Casimir bounds for Cr₁₄ as a sawtooth ring of 7 triangles

All 14 sites are Cr³⁺ (s = 3/2). H = Σ J Sᵢ·Sⱼ over 21 bonds (model values, cm⁻¹):
J = 20 on 1–2, 1–14, 2–3, 3–4, 4–5, 5–6, 6–7, 7–8, 8–9, 9–10, 10–11, 11–12, 12–13, 13–14
J = 8 on 1–3, 1–13, 3–5, 5–7, 7–9, 9–11, 11–13
Bound E₀, the lowest of its 2.7×10⁸ energies, by splitting H into solvable pieces.

Bounds are rounded outwards (lower ones down, upper ones up). Gaps, the slack and its shares come from the printed numbers.

If H is a sum of pieces, E₀ is at least the sum of their lowest eigenvalues. S(A) sums the spins on the sites A, so S(A)² = Σ s(s+1) + 2Σ Sᵢ·Sⱼ. Two such spins of sizes a and b, coupled to c (written a ⊗ b → c), have S(A)·S(B) = [c(c+1) − a(a+1) − b(b+1)]/2. Images are under the 14 symmetries generated by (2 14)(3 13)(4 12)(5 11)(6 10)(7 9) and (1 3)(4 14)(5 13)(6 12)(7 11)(8 10).

Minimizing each bond, E₀ ≥ −14×20×(3/2)×(3/2 + 1) − 7×8×(3/2)×(3/2 + 1) = −1260. That would need S₁·S(2,3,13,14) = −4×3.75 = −15, below its minimum −10.5.

A star is a site with some of its neighbours. A linear program shares the couplings among stars:
  4 S₁·S(2,3,13,14) ≥ −4×(3/2)×(6 + 1) = −42 [7 images]
  16 S₁·S(2,14) ≥ −16×(3/2)×(3 + 1) = −96 [7 images]
Pairs in several pieces get their full J: 16 + 4 = 20 on 1–2; 2×4 = 8 on 1–3 (and pairs equivalent by symmetry). So E₀ ≥ −7×42 − 7×96 = −966. No weights do better: ⟨Sᵢ·Sⱼ⟩ = −3 on 1–2, 1–14, 2–3, 3–4, 4–5, 5–6, 6–7, 7–8, 8–9, 9–10, 10–11, 11–12, 12–13, 13–14; −2.25 on 1–3, 1–13, 3–5, 5–7, 7–9, 9–11, 11–13 obeys all such inequalities at this energy. But it makes S(1,2,3)² = 11.25 + 2×(−2×3 − 2.25) = −5.25, below its minimum 0.75.

Adding triangles:
  12 S₁·S(2,14) ≥ −12×(3/2)×(3 + 1) = −72 [7 images]
  4 S(1,2,3)² ≥ 4×(1/2)×(3/2) = 3 [7 images]
Pairs in several pieces get their full J: 12 + 8 = 20 on 1–2 (and pairs equivalent by symmetry). Subtract the squares' s(s+1) terms, 84×3.75 = 315. So E₀ ≥ −7×72 + 7×3 − 315 = −798.

S(A)², S(B)² and S(A)·S(B) commute, so mixed pieces are solvable too, bonded or not:
  20 S₂·S(1,3) + 4 S(1,3)² is least at 3/2 ⊗ 3 → 3/2: 20×(−6) + 4×12 = −72 [7 images]
Subtract the squares' s(s+1) terms, 56×3.75 = 210. So E₀ ≥ −7×72 − 210 = −714.

Any state's mean energy bounds E₀ from above. A collinear state with 2, 4, 6, 8, 10, 12, 14 down frustrates 1–3, 1–13, 3–5, 5–7, 7–9, 9–11, 11–13 and gives −14×45 + 7×18 = −504. In a coupled state Sᵢ acts as gᵢS(A) (projection theorem), with g = 1 at first. Joining A to B adds the energy K times the product S(A)·S(B), where K = Σ J gᵢgⱼ over the bonds between them:
  Align S(1,3) to 3: g = 1/2, inner bonds 8×2.25 = 18.
  Align S(4,6) to 3: g = 1/2.
  Align S(12,14) to 3: g = 1/2.
  S(12,14) with S₁₃, 3 ⊗ 3/2 → 3/2: product (3.75 − 12 − 3.75)/2 = −6, K = 2×20×(1/2) = 20, energy −120; g scales by (12 − 6)/3.75 = 8/5 and −3/5.
  S₁₀ with S(12,13,14), 3/2 ⊗ 3/2 → 3: product (12 − 3.75 − 3.75)/2 = 2.25, K = 0, energy 0; g scales by 1/2 and 1/2.
  S(1,3) with S₂, 3 ⊗ 3/2 → 3/2: product (3.75 − 12 − 3.75)/2 = −6, K = 2×20×(1/2) = 20, energy −120; g scales by (12 − 6)/3.75 = 8/5 and −3/5.
  S(4,6) with S₅, 3 ⊗ 3/2 → 3/2: product (3.75 − 12 − 3.75)/2 = −6, K = 2×20×(1/2) = 20, energy −120; g scales by (12 − 6)/3.75 = 8/5 and −3/5.
  S(10,12,13,14) with S₁₁, 3 ⊗ 3/2 → 3/2: product (3.75 − 12 − 3.75)/2 = −6, K = 20×(1/2) + 20×(2/5) + 8×(−3/10) = 15.6, energy −93.6; g scales by (12 − 6)/3.75 = 8/5 and −3/5.
  S₈ with S(10…14), 3/2 ⊗ 3/2 → 3: product (12 − 3.75 − 3.75)/2 = 2.25, K = 0, energy 0; g scales by 1/2 and 1/2.
  S(8,10…14) with S₉, 3 ⊗ 3/2 → 3/2: product (3.75 − 12 − 3.75)/2 = −6, K = 20×(1/2) + 20×(2/5) + 8×(−3/10) = 15.6, energy −93.6; g scales by (12 − 6)/3.75 = 8/5 and −3/5.
  S(1,2,3) with S₇, 3/2 ⊗ 3/2 → 3: product (12 − 3.75 − 3.75)/2 = 2.25, K = 0, energy 0; g scales by 1/2 and 1/2.
  S(1,2,3,7) with S(8…14), 3 ⊗ 3/2 → 3/2: product (3.75 − 12 − 3.75)/2 = −6, K = 8×(−48/125)×(2/5) + 20×(2/5)×(64/125) + 20×(1/2)×(4/5) + 8×(−3/5)×(1/2) = 8.4672, energy −50.8032; g scales by (12 − 6)/3.75 = 8/5 and −3/5.
  S(1,2,3,7…14) with S(4,5,6), 3/2 ⊗ 3/2 → 0: product (0 − 3.75 − 3.75)/2 = −3.75, K = 20×(16/25)×(4/5) + 8×(−3/5)×(16/25) + 8×(−3/5)×(4/5) + 20×(4/5)×(4/5) = 16.128, energy −60.48.
So E₀ ≤ 18 − 3×120 − 2×93.6 − 50.8032 − 60.48 = −640.4832, with S = 0.

method | certified E₀ | relative gap to −694.75
21 bonds | ≥ −1260.00 | 81%
+ 84 stars | ≥ −966.00 | 39%
+ 7 triangles | ≥ −798.00 | 15%
7 pieces as above | ≥ −714.00 | 2.8%
SDP, ⟨O†O⟩ ≥ 0 for O linear in the spins (10 moments, <0.1 s) | ≥ −840.01 | 21%
SDP, O quadratic (344 moments, 0.3 s) | ≥ −702.54 | 1.1%
collinear | ≤ −504.00 | 27%
coupled | ≤ −640.48 | 7.8%
matrix-product state (80 multiplets kept, S = 0, 1 s) | ≤ −694.75 | 0

Uncertified ⟨Sᵢ·Sⱼ⟩, averaged over images, in the matrix-product state (coupled state in brackets): −2.81 (−2.62) on 1–2, 1.64 (1.69) on 1–3. The last split's slack, −694.75 + 714 = 19.25, divides among its pieces by how far their means in that state (from unrounded correlations) exceed their minima:
piece | mean | minimum | share with images
20 S₂·S(1,3) + 4 S(1,3)² | −69.25 | −72 | 100%